Lower bounds from spin-reflection positivity for a 4×4 torus in the attractive Hubbard model

The 16 sites have one orbital each, and the 32 bonds are 1–2–3–4, 5–6–7–8, 9–10–11–12, 13–14–15–16, 1–4, 1–5, 1–13, 2–6, 2–14, 3–7, 3–15, 4–8, 4–16, 5–8, 5–9, 6–10, 7–11, 8–12, 9–12, 9–13, 10–14, 11–15, 12–16 and 13–16. The Hamiltonian is H = −t Σ hᵢⱼ + U Σ nᵢ↑nᵢ↓, where hᵢⱼ = Σσ (c†ᵢσ cⱼσ + h.c.) hops along a bond. Here t = 1 and U = −4, so energies are in units of t.

E(N) is the lowest energy of this finite lattice model with N electrons. We certify E(4) and its even neighbours.

Bounds are rounded outwards (lower ones down, upper ones up), unless marked ≈. Differences and percentages come from the printed numbers, and errors marked < are rounded up.

Every multiplet of 4 electrons has a state with two of each spin. Its amplitudes form a 120×120 matrix W, indexed by the up and down occupations a and b. H acts as L(W) = TW + WT + D∘W, where T is the one-body operator for two spinless fermions, ∘ multiplies entries and D(a, b) = −4a·b. So D is minus a Gram matrix.

Replacing a Hermitian W by |W| can't raise that term and changes no other, so some lowest state has W₀ ⪰ 0 (Lieb). If W ≻ 0 and L(W) ⪰ eW, then E(4) tr(W₀W) = tr(W₀L(W)) ≥ e tr(W₀W). This matrix form of Barta's bound needs only 120×120 factorizations for 14,400 amplitudes. The one-electron levels are ±4, ±2 (four times) and 0 (six times). W = 1 has L(W) = 2T − 8, so the lowest two give e ≈ 2×(−6.000) − 8 = −20.000. The best determinant found gives −13.61167 and a converged Lanczos vector −14.82408. Errors below are measured from the latter, as shares of the correlation energy between the two, 1.21241.

The matrix exp(−βT) is a number-projected BCS state, and multiplying its entries by exp(−gD), a Gutzwiller factor, keeps it positive. With tr W² = 1 and δ = 10⁻⁷ added to the diagonal, the largest e and the Rayleigh quotient bracket E(4) (a dash is below −100):

β | g = 0 | g = 0.05 | g = 0.1 | g = 0.2 | g = 0.3
0.3 | [−16.0, −13.6] | [−16.4, −13.1] | [−16.8, −12.6] | [−17.5, −11.4] | [−18.1, −10.4]
0.5 | [−54, −14.45] | [−16.2, −14.38] | [−15.72, −14.06] | [−16.5, −12.9] | [−17.2, −11.6]
0.7 | [–, −14.48] | [−22.5, −14.68] | [−15.23, −14.62] | [−15.9, −13.82] | [−16.7, −12.5]
1.5 | [–, −13.95] | [−36, −14.40] | [−21.0, −14.68] | [−16.7, −14.56] | [−15.9, −13.6]
3 | [–, −13.7] | [−48, −14.22] | [−29, −14.55] | [−18.7, −14.58] | [−16.1, −13.7]
10 | [–, −13.7] | [−49, −14.21] | [−29, −14.54] | [−18.8, −14.58] | [−16.2, −13.7]

The best lower bound here, at β = 0.7 and g = 0.1, errs by 33%, and the best upper bound, at β = 0.7 and g = 0.05, by 12%. The latter state's own lower bound is worse than that of W = 1. Lanczos vectors grown from W = 1 needn't be positive, so δ is tuned for their lower bounds.

steps | least eigenvalue of W | δ | E(4) ≥ | error | E(4) ≤ | error
4 | −0.009 | 0.03 | −15.58 | 62% | −14.355 | 39%
8 | 0.003 | 0.003 | −15.09 | 22% | −14.8220 | 0.17%
12 | 0.004 | 3×10⁻⁴ | −14.8324 | 0.69% | −14.82408 | <0.0009%

After 27 Lanczos steps, W's eigenvalues begin 0.451, 0.451, 0.451, 0.451 and 0.125. With δ = 10⁻⁷ it proves −14.82409 ≤ E(4) ≤ −14.82408, in 0.02 s. Other sectors go the same way.

N | size of W | free electrons | E(N) ≥ | E(N) ≤ | E(N) − E(N − 2)
2 | 16 | −8.000 | −8.4944 | −8.4943 | –
4 | 120 | −12.000 | −14.8241 | −14.8240 | [−6.3298, −6.3296]
6 | 560 | −16.000 | −20.9505 | −20.9504 | [−6.1265, −6.1263]

So at N = 4 the next pair costs 0.2031 to 0.2035 more than the last, against 0.000 for free electrons.